Casimir bounds for spins 1 on a strip of 5 edge-sharing triangles

All 7 sites have spin s = 1. H = Σ J Sᵢ·Sⱼ over 11 bonds:
J = 2 on 1–3, 2–4, 3–5, 4–6, 5–7
J = 1 on 1–2, 2–3, 3–4, 4–5, 5–6, 6–7
Bound E₀, the lowest of its 2187 energies, by splitting H into solvable pieces.

Bounds are rounded outwards (lower ones down, upper ones up). Gaps, the slack and its shares come from the printed numbers.

If H is a sum of pieces, E₀ is at least the sum of their lowest eigenvalues. S(A) sums the spins on the sites A, so S(A)² = Σ s(s+1) + 2Σ Sᵢ·Sⱼ. Two such spins of sizes a and b, coupled to c (written a ⊗ b → c), have S(A)·S(B) = [c(c+1) − a(a+1) − b(b+1)]/2. Images are under (1 7)(2 6)(3 5).

Minimizing each bond, E₀ ≥ −6×1×(1 + 1) − 5×2×1×(1 + 1) = −32. That would need S₃·S(1,2,4,5) = −4×2 = −8, below its minimum −5.

A star is a site with some of its neighbours. A linear program shares the couplings among stars:
  S₃·S(1,2,5) ≥ −1×(3 + 1) = −4; likewise S₅·S(3,6,7)
  S₄·S(2,3,6) ≥ −1×(3 + 1) = −4; likewise S₄·S(2,5,6)
  S₁·S(2,3) ≥ −1×(2 + 1) = −3; likewise S₇·S(5,6)
Pairs in several pieces get their full J: 2×1 = 2 on 1–3, 2–4, 3–5 (and pairs equivalent by symmetry). So E₀ ≥ −2×4 − 2×4 − 2×3 = −22. No weights do better: ⟨Sᵢ·Sⱼ⟩ = −1.5 on 1–2, 1–3, 2–4, 3–5, 4–6, 5–7, 6–7; −1 on 2–3, 3–4, 4–5, 5–6 obeys all such inequalities at this energy. But it makes S(1,2,3)² = 6 + 2×(−2×1.5 − 1) = −2, below its minimum 0.

Adding triangles:
  S₃·S(1,4,5) ≥ −1×(3 + 1) = −4; likewise S₅·S(3,4,7)
  0.5 S(1,2,3)² ≥ 0; likewise S(5,6,7)²
  2 S₄·S(2,6) ≥ −2×1×(2 + 1) = −6
Pairs in several pieces get their full J: 2×1 = 2 on 1–3, 3–5 (and pairs equivalent by symmetry). Subtract the squares' s(s+1) terms, 3×2 = 6. So E₀ ≥ −2×4 − 6 − 6 = −20. Bicliques such as S(1,4)·S(2,3) gain nothing.

S(A)², S(B)² and S(A)·S(B) commute, so mixed pieces are solvable too, bonded or not:
  (4/13) S₃·S(1,2,4,5) + (1/13) S(1,2,4,5)² is least at 1 ⊗ 2 → 1: (4/13)×(−3) + (1/13)×6 = −6/13 [2 images]
  (6/13) S₄·S(2,3,5,6) + (1/13) S(2,3,5,6)² is least at 1 ⊗ 3 → 2: (6/13)×(−4) + (1/13)×12 = −12/13
  −(2/13) S₁·S(4,5) + (1/26) S(4,5)² is least at 1 ⊗ 2 → 3: −(2/13)×2 + (1/26)×6 = −1/13 [2 images]
  (7/13) S₂·S(1,3) + (7/13) S(1,3)² is least at 1 ⊗ 1 → 0: (7/13)×(−2) + (7/13)×2 = 0 [2 images]
  (8/13) S₃·S(1,5) + (2/13) S(1,5)² is least at 1 ⊗ 2 → 1: (8/13)×(−3) + (2/13)×6 = −12/13 [2 images]
  −(4/13) S₃·S(6,7) + (2/13) S(6,7)² is least at 1 ⊗ 1 → 2: −(4/13)×1 + (2/13)×2 = 0 [2 images]
  (18/13) S₄·S(2,6) − (1/13) S(2,6)² is least at 1 ⊗ 2 → 1: (18/13)×(−3) − (1/13)×6 = −60/13
Pairs in several pieces get their full J: 7/13 + 4/13 + 2/13 = 1 on 1–2, 2–3; 14/13 + 8/13 + 4/13 = 2 on 1–3; 2/13 − 2/13 = 0 on 1–4, 2–6; 4/13 + 2/13 − 2/13 − 4/13 = 0 on 1–5; 18/13 + 6/13 + 2/13 = 2 on 2–4; 2×2/13 − 4/13 = 0 on 2–5; 6/13 + 4/13 + 2/13 + 1/13 = 1 on 3–4; 2×8/13 + 2×4/13 + 2/13 = 2 on 3–5 (and pairs equivalent by symmetry). Subtract the squares' s(s+1) terms, (56/13)×2 = 112/13. So E₀ ≥ −2×6/13 − 12/13 − 2×1/13 − 2×12/13 − 60/13 − 112/13 = −222/13.

Any state's mean energy bounds E₀ from above. A collinear state with 3, 4, 7 down frustrates 1–2, 3–4, 5–6 and gives −5×2 − 3×1 + 3×1 = −10. In a coupled state Sᵢ acts as gᵢS(A) (projection theorem), with g = 1 at first. Joining A to B adds the energy K times the product S(A)·S(B), where K = Σ J gᵢgⱼ over the bonds between them:
  Align S(1,5) to 2: g = 1/2.
  Align S(2,6) to 2: g = 1/2.
  Align S(3,7) to 2: g = 1/2.
  S(1,5) with S(3,7), 2 ⊗ 2 → 0: product (0 − 6 − 6)/2 = −6, K = 3×2×(1/2)×(1/2) = 1.5, energy −9.
  S(2,6) with S₄, 2 ⊗ 1 → 1: product (2 − 6 − 2)/2 = −3, K = 2×2×(1/2) = 2, energy −6.
So E₀ ≤ −9 − 6 = −15, with S = 1 carried by S(2,4,6).

method | certified E₀ | relative gap to −16.087
11 bonds | ≥ −32.000 | 98.9%
+ 43 stars | ≥ −22.000 | 37%
+ 5 triangles | ≥ −20.000 | 24%
+ 4 bicliques | ≥ −20.000 | 24%
12 pieces as above | ≥ −17.077 | 6.2%
best mixed pieces found (<0.1 s) | ≥ −17.001 | 5.7%
SDP, ⟨O†O⟩ ≥ 0 for O linear in the spins (12 moments, <0.1 s) | ≥ −21.339 | 33%
SDP, O quadratic (135 moments, <0.1 s) | ≥ −16.314 | 1.4%
collinear | ≤ −10.000 | 38%
coupled | ≤ −15.000 | 6.8%
diagonalization (blocks ≤ 105, <0.1 s) | −16.088 to −16.087 | 0

Uncertified ⟨Sᵢ·Sⱼ⟩, averaged over images, in the ground state (coupled state in brackets): −1.081 (0.000) on 1–2, −1.329 (−1.500) on 1–3, 0.189 (0.000) on 2–3, −1.471 (−1.500) on 2–4, −0.177 (0.000) on 3–4, −1.375 (−1.500) on 3–5. The last split's slack, −16.087 + 17.077 = 0.99, divides among its pieces by how far their means in that state (from unrounded correlations) exceed their minima:
piece | mean | minimum | share with images
(7/13) S₂·S(1,3) + (7/13) S(1,3)² | 0.242 | 0 | 49%
−(4/13) S₃·S(6,7) + (2/13) S(6,7)² | 0.070 | 0 | 14%
(18/13) S₄·S(2,6) − (1/13) S(2,6)² | −4.526 | −60/13 | 9%
(8/13) S₃·S(1,5) + (2/13) S(1,5)² | −0.881 | −12/13 | 9%
(4/13) S₃·S(1,2,4,5) + (1/13) S(1,2,4,5)² | −0.427 | −6/13 | 7%
−(2/13) S₁·S(4,5) + (1/26) S(4,5)² | −0.043 | −1/13 | 7%
(6/13) S₄·S(2,3,5,6) + (1/13) S(2,3,5,6)² | −0.869 | −12/13 | 5%

Diagonalization finds S = 0 for the ground state, not the coupled state's 1. It puts other total spins, led by 1, above −15.557, so at least 0.53 higher.